Intermediate Hamiltonians for a Green–Sellin–Zachor potential

In the continuum in three dimensions, H = −½∇² + V(r) in atomic units, with V(r) = −(1 + 12/(1 + 0.5(e^(2r) − 1)))/r. Bound the lowest level E with ℓ = 0 and with ℓ = 1, by splitting off a solvable Coulomb Hamiltonian H₀ and projecting the rest on N functions. Errors, in brackets, are relative to the binding energy.

Bounds are rounded outwards (lower ones down, upper ones up), and the Sturmians' κ and Z in the safe direction. Errors come from the printed numbers.

Write H = H₀ + W with W > 0. By Cauchy–Schwarz, W ≥ Σ|i⟩(B⁻¹)ᵢⱼ⟨j| for any N functions, where Bᵢⱼ = ⟨i|1/W|j⟩. Bazley takes H₀'s lowest eigenstates, so the levels are bounded below by those of an N×N matrix, but capped at the first level of H₀ that is left out. Ritz's upper bound uses ⟨i|W|j⟩ in place of B⁻¹. Integrals and eigenvalues are enclosed in interval arithmetic, and errors are measured from the middle of a validated node count's interval. The tables give that matrix's lowest eigenvalue, the cap, and the resulting bounds.

For ℓ = 0, −72.5698836 < E < −72.5698835, and the next level is between −10.01619 and −10.01618. The base potential −13/r leaves W = 12(1 − 2/(1 + e^(2r)))/r. H₀'s levels begin −84.5, −169/8 and −169/18, and its first two reduced radial functions are r e^(−13r) and (1 − 13r/2)r e^(−13r/2). In the first, ⟨1/W⟩ ≈ 0.08382498, whose inverse 11.929618 replaces ⟨W⟩ ≈ 11.9302144. For N = 2, with normalized functions, B ≈ [[0.083824982, −0.00048472002], [−0.00048472002, 0.090059821]] and B⁻¹ ≈ [[11.929989, 0.064209594], [0.064209594, 11.104076]].
N | matrix's lowest | cap | lower | Ritz | lower, next level
1 | −72.570382 | −169/8 | −72.57039 (0.00070%) | −72.569785 (0.00014%) | −21.2 (112%)
2 | −72.570077 | −169/18 | −72.57008 (0.00027%) | −72.569856 (0.000038%) | −10.0209 (0.047%)
3 | −72.570033 | −169/32 | −72.57004 (0.00022%) | −72.569864 (0.000027%) | −10.0194 (0.032%)
4 | −72.570019 | −3.38 | −72.57002 (0.00019%) | −72.569867 (0.000023%) | −10.0185 (0.023%)
6 | −72.570008 | −169/98 | −72.57001 (0.00017%) | −72.569869 (0.000020%) | −10.0180 (0.018%)

Bound Coulomb states are not complete, but the Sturmians Sₙ, which are r e^(−κr) times Laguerre polynomials orthonormal in the weight 1/r, are. With a base −Z/r, they make H₀ + ½κ² diagonal, with entries κ(n + 1) − Z for n = 0, 1, …. Projecting W on Sₙ/r then proves E ≥ −½κ² if that diagonal plus B⁻¹ is positive, and no omitted entry is negative. Any Z ≥ 13 keeps W positive, and Z is taken about as large as the omitted entries allow. The Ritz column uses its own κ, at which −½κ² is its result. For N = 1, κ = 12.04789 and Z = 24 give the entries −11.95211 and 0.09578, and B⁻¹ ≈ 11.9521113 lifts the first to 1.3×10⁻⁶. For N = 2, κ = 12.0473981 and Z = 36 give the entries −23.9526019, −11.9052038 and 0.1421943. Then B ≈ [[0.0417185213574, 0.00115756319492], [0.00115756319492, 0.0402025101777]], and the sum [[0.0367326612, −0.690732261], [−0.690732261, 12.9887534]] has determinant 4.2×10⁻⁷.
N | κ | Z | lower | Sturmian Ritz | time
1 | 12.04789 | 24 | −72.5759 (0.0083%) | −72.08 (0.68%) | 0.1 s
2 | 12.0473981 | 36 | −72.569901 (0.000024%) | −72.5671 (0.0038%) | 0.4 s
From below, two Sturmians beat the best result with six bound states.

For ℓ = 1, −9.77936436 < E < −9.77936435, and the next level is between −0.6481 and −0.6480. With the base −13/r, H₀'s levels begin −169/8, −169/18 and −169/32, and its first two reduced radial functions are r²e^(−13r/2) and (1 − 13r/6)r²e^(−13r/3). In the first, ⟨1/W⟩ ≈ 0.0881605, whose inverse 11.34295 replaces ⟨W⟩ ≈ 11.3684. For N = 2, with normalized functions, B ≈ [[0.088160506, −0.0039471525], [−0.0039471525, 0.11029362]] and B⁻¹ ≈ [[11.36115, 0.4065892], [0.4065892, 9.081258]].
N | matrix's lowest | cap | lower | Ritz | lower, next level
1 | −9.78205 | −169/18 | −9.7821 (0.028%) | −9.756 (0.24%) | −9.39 (1350%)
2 | −9.78130 | −169/32 | −9.7813 (0.020%) | −9.7768 (0.026%) | −5.29 (716%)
3 | −9.78072 | −3.38 | −9.7808 (0.015%) | −9.7781 (0.013%) | −3.38 (422%)
4 | −9.78050 | −169/72 | −9.7805 (0.012%) | −9.77851 (0.0087%) | −2.35 (263%)
6 | −9.780323 | −169/128 | −9.78033 (0.0099%) | −9.77873 (0.0065%) | −1.321 (104%)

With Sturmians, the entries are κ(n + 2) − Z. For N = 1, κ = 4.53 and Z = 13.5 give the entries −4.44 and 0.09, and B⁻¹ ≈ 4.44921 lifts the first to 0.0092. For N = 2, κ = 4.4278 and Z = 17.7 give the entries −8.8444, −4.4166 and 0.0112. Then B ≈ [[0.109301258, 0.0217486694], [0.0217486694, 0.100758568]], and the sum [[0.7152059, −2.063435], [−2.063435, 5.953505]] has determinant 0.00022.
N | κ | Z | lower | Sturmian Ritz | time
1 | 4.53 | 13.5 | −10.27 (5.0%) | −6.77 (31%) | 0.2 s
2 | 4.4278 | 17.7 | −9.803 (0.24%) | −9.40 (3.9%) | 0.4 s
3 | 4.42287 | 22.1 | −9.7809 (0.016%) | −9.732 (0.48%) | 0.6 s
4 | 4.422574 | 26 | −9.77959 (0.0023%) | −9.7748 (0.047%) | 0.9 s
6 | 4.422525236 | 35 | −9.77936474 (3.9×10⁻⁶%) | −9.779341 (0.00024%) | 1.5 s
From below, four Sturmians beat the best result with six bound states.